The cost of spin 7/2 in Ar¹¹⁺

In atomic units and in the continuum, seven electrons around a fixed charge 18 have H = Σ (pᵢ²/2 − 18/rᵢ) + Σ 1/rᵢⱼ, with 21 pairs. E is the lowest energy, and E′ the lowest with 7 spins up and 0 down (total spin 7/2). Bound Δ = E′ − E.

Final and intermediate bounds are rounded outwards (lower ones down, upper ones up), with their coefficients rounded in the safe direction. Percentages come from the printed numbers.

1. Bare shells. Each spin has n² places at −162/n². Freely filled, the shells hold 2, 5. At spin 7/2 they hold 1, 4, 2 up. Without repulsion,
E ≥ −162·(2 + 5/4) = −526.5,
E′ ≥ −162·(1 + 4/4 + 2/9) = −360.

2. Screened shells. Let v = δ/(e^(δr) − 1). Lowering the centrifugal 1/r² to v² + δv makes −18v solvable (Eckart), with levels −(18/n − nδ/2)²/2 for all ℓ < n. Once n²δ ≥ 36 a level counts as 0, which is higher. The two fillings give at least
S = −(18 − δ/2)² − (5/2)(9 − δ)² = −1053/2 + 63δ − 11δ²/4;
S′ = −(1/2)(18 − δ/2)² − 2(9 − δ)² − (6 − 3δ/2)² = −360 + 63δ − 35δ²/8.
A cloud with potential Q(1/r − v) turns p²/2 − 18/r into Q/18 of the screened operator plus 1 − Q/18 of the bare one, and each is filled separately.

3. Onsager's inequality. The kernel (1 − e^(−μr))/r < 1/r is positive definite, and completing its square about a potential u(r)/r with u(0) = 0 gives Σ 1/rᵢⱼ ≥ Σ u(rᵢ)/rᵢ − ½∫(u′² + u″²/μ²)dr − 7μ/2. For u = Q(1 − rv) the integral term is Q²(δ + δ³/(5μ²))(15 − π²)/36, and (15 − π²)/36 < 1/7. Here and below, the rows show each energy's best Q from a scan of integers, and one other.
Q = 7, μ = 0.93δ: E ≥ (7/18)S − (11/18)·526.5 − (49/7 + 49/(35·0.93²) + 7·0.93/2)δ ≥ −526.5 + 12.62δ − 1.070δ², at least −489.3 for δ = 5.9.
Q = 8, μ = δ: E ≥ (4/9)S − (5/9)·526.5 − (64/7 + 64/(35·1²) + 7·1/2)δ ≥ −526.5 + 13.52δ − 1.223δ², at least −489.2 for δ = 5.5.
Q = 7, μ = 0.93δ: E′ ≥ (7/18)S′ − (11/18)·360 − (49/7 + 49/(35·0.93²) + 7·0.93/2)δ ≥ −360 + 12.62δ − 1.702δ², at least −336.7 for δ = 3.7.
Q = 8, μ = δ: E′ ≥ (4/9)S′ − (5/9)·360 − (64/7 + 64/(35·1²) + 7·1/2)δ ≥ −360 + 13.52δ − 1.945δ², at least −336.6 for δ = 3.5.

4. Trial states. For this bound, take the fillings 1s² 2p⁵ and 1s¹ 2p³ 2s¹ 3d², which needn't be the atom's own. Average over determinants and drop exchange. By Newton's theorem each pair repels by at most ⟨1/r⟩ of its later member, so each subshell sees a point charge Z* and can be hydrogenic. Within a nodeless one there is a further factor 1 − C(4n, 2n)/16ⁿ, at most 5/8 for 1s, 0.73 for 2p and 0.78 for 3d. Some combination of hydrogenic 1s and 2s is orthogonal to the 1s already chosen, and serves as 2s with energy at most −Z*²/8.
1s²: Z* = 18 − 5/16 = 17.6875, energy −2·17.6875²/2 ≤ −312.8
2p⁵: Z* = 18 − 2 − 2·0.73 = 14.54, energy −5·14.54²/8 ≤ −132.1
The sum gives E ≤ −444.9.
1s¹ (1↑, 0↓): Z* = 18, energy −18²/2 = −162
2p³ (3↑, 0↓): Z* = 18 − 1 − 0.73 = 16.27, energy −3·16.27²/8 ≤ −99.2
2s¹ (1↑, 0↓): Z* = 18 − 4 = 14, energy −14²/8 = −24.5
3d² (2↑, 0↓): Z* = 18 − 5 − 0.5·0.78 = 12.61, energy −2·12.61²/18 ≤ −17.6
The sum gives E′ ≤ −303.3.

Result: Δ ≥ 444.9 − 336.6 = 108.3 and Δ ≤ 489.2 − 303.3 = 185.9. So the ground state of Ar¹¹⁺ has spin at most 5/2. The bare shells already prove this, with Δ ≥ 84.9. The interval from 108.3 to 185.9 is 46.6% as wide as the bare value of Δ, which step 1 puts at 526.5 − 360 = 166.5. A numerical mean field gives −452.7 and −314.5, so Δ ≈ 138.2 (uncertified).

Second case. The cost of spin 7/2 in Tc³⁶⁺. Seven electrons around a fixed charge 43 have H = Σ (pᵢ²/2 − 43/rᵢ) + Σ 1/rᵢⱼ, with 21 pairs.

1. Bare shells. Each spin has n² places at −1849/(2n²). Freely filled, the shells hold 2, 5. At spin 7/2 they hold 1, 4, 2 up. Without repulsion,
E ≥ −(1849/2)·(2 + 5/4) = −24037/8 ≥ −3004.7,
E′ ≥ −(1849/2)·(1 + 4/4 + 2/9) = −18490/9 ≥ −2054.5.

2. Screened shells. The two fillings give at least
S = −(43 − δ/2)² − (5/2)(43/2 − δ)² = −24037/8 + 301δ/2 − 11δ²/4;
S′ = −(1/2)(43 − δ/2)² − 2(43/2 − δ)² − (43/3 − 3δ/2)² = −18490/9 + 301δ/2 − 35δ²/8.

3. Onsager's inequality. The kernel (1 − e^(−μr))/r < 1/r is positive definite, and completing its square about a potential u(r)/r with u(0) = 0 gives Σ 1/rᵢⱼ ≥ Σ u(rᵢ)/rᵢ − ½∫(u′² + u″²/μ²)dr − 7μ/2.
Q = 7, μ = 0.93δ: E ≥ (7/43)S − (36/43)·3004.7 − (49/7 + 49/(35·0.93²) + 7·0.93/2)δ ≥ −3004.7 + 12.62δ − 0.4477δ², at least −2915.8 for δ = 14.
Q = 8, μ = δ: E ≥ (8/43)S − (35/43)·3004.7 − (64/7 + 64/(35·1²) + 7·1/2)δ ≥ −3004.7 + 13.52δ − 0.5117δ², at least −2915.5 for δ = 13.
Q = 7, μ = 0.93δ: E′ ≥ (7/43)S′ − (36/43)·2054.5 − (49/7 + 49/(35·0.93²) + 7·0.93/2)δ ≥ −2054.5 + 12.62δ − 0.7123δ², at least −1998.7 for δ = 8.9.
Q = 8, μ = δ: E′ ≥ (8/43)S′ − (35/43)·2054.5 − (64/7 + 64/(35·1²) + 7·1/2)δ ≥ −2054.5 + 13.52δ − 0.8140δ², at least −1998.4 for δ = 8.3.

4. Trial states.
1s²: Z* = 43 − 5/16 = 42.6875, energy −2·42.6875²/2 ≤ −1822.2
2p⁵: Z* = 43 − 2 − 2·0.73 = 39.54, energy −5·39.54²/8 ≤ −977.1
The sum gives E ≤ −2799.3.
1s¹ (1↑, 0↓): Z* = 43, energy −43²/2 = −924.5
2p³ (3↑, 0↓): Z* = 43 − 1 − 0.73 = 41.27, energy −3·41.27²/8 ≤ −638.7
2s¹ (1↑, 0↓): Z* = 43 − 4 = 39, energy −39²/8 ≤ −190.1
3d² (2↑, 0↓): Z* = 43 − 5 − 0.5·0.78 = 37.61, energy −2·37.61²/18 ≤ −157.1
The sum gives E′ ≤ −1910.4.

Result: Δ ≥ 2799.3 − 1998.4 = 800.9 and Δ ≤ 2915.5 − 1910.4 = 1005.1. So the ground state of Tc³⁶⁺ has spin at most 5/2. The bare shells already prove this, with Δ ≥ 744.8. The interval from 800.9 to 1005.1 is 21.5% as wide as the bare value of Δ, which step 1 puts at 3004.7 − 2054.5 = 950.2. A numerical mean field gives −2821.0 and −1941.7, so Δ ≈ 879.3 (uncertified).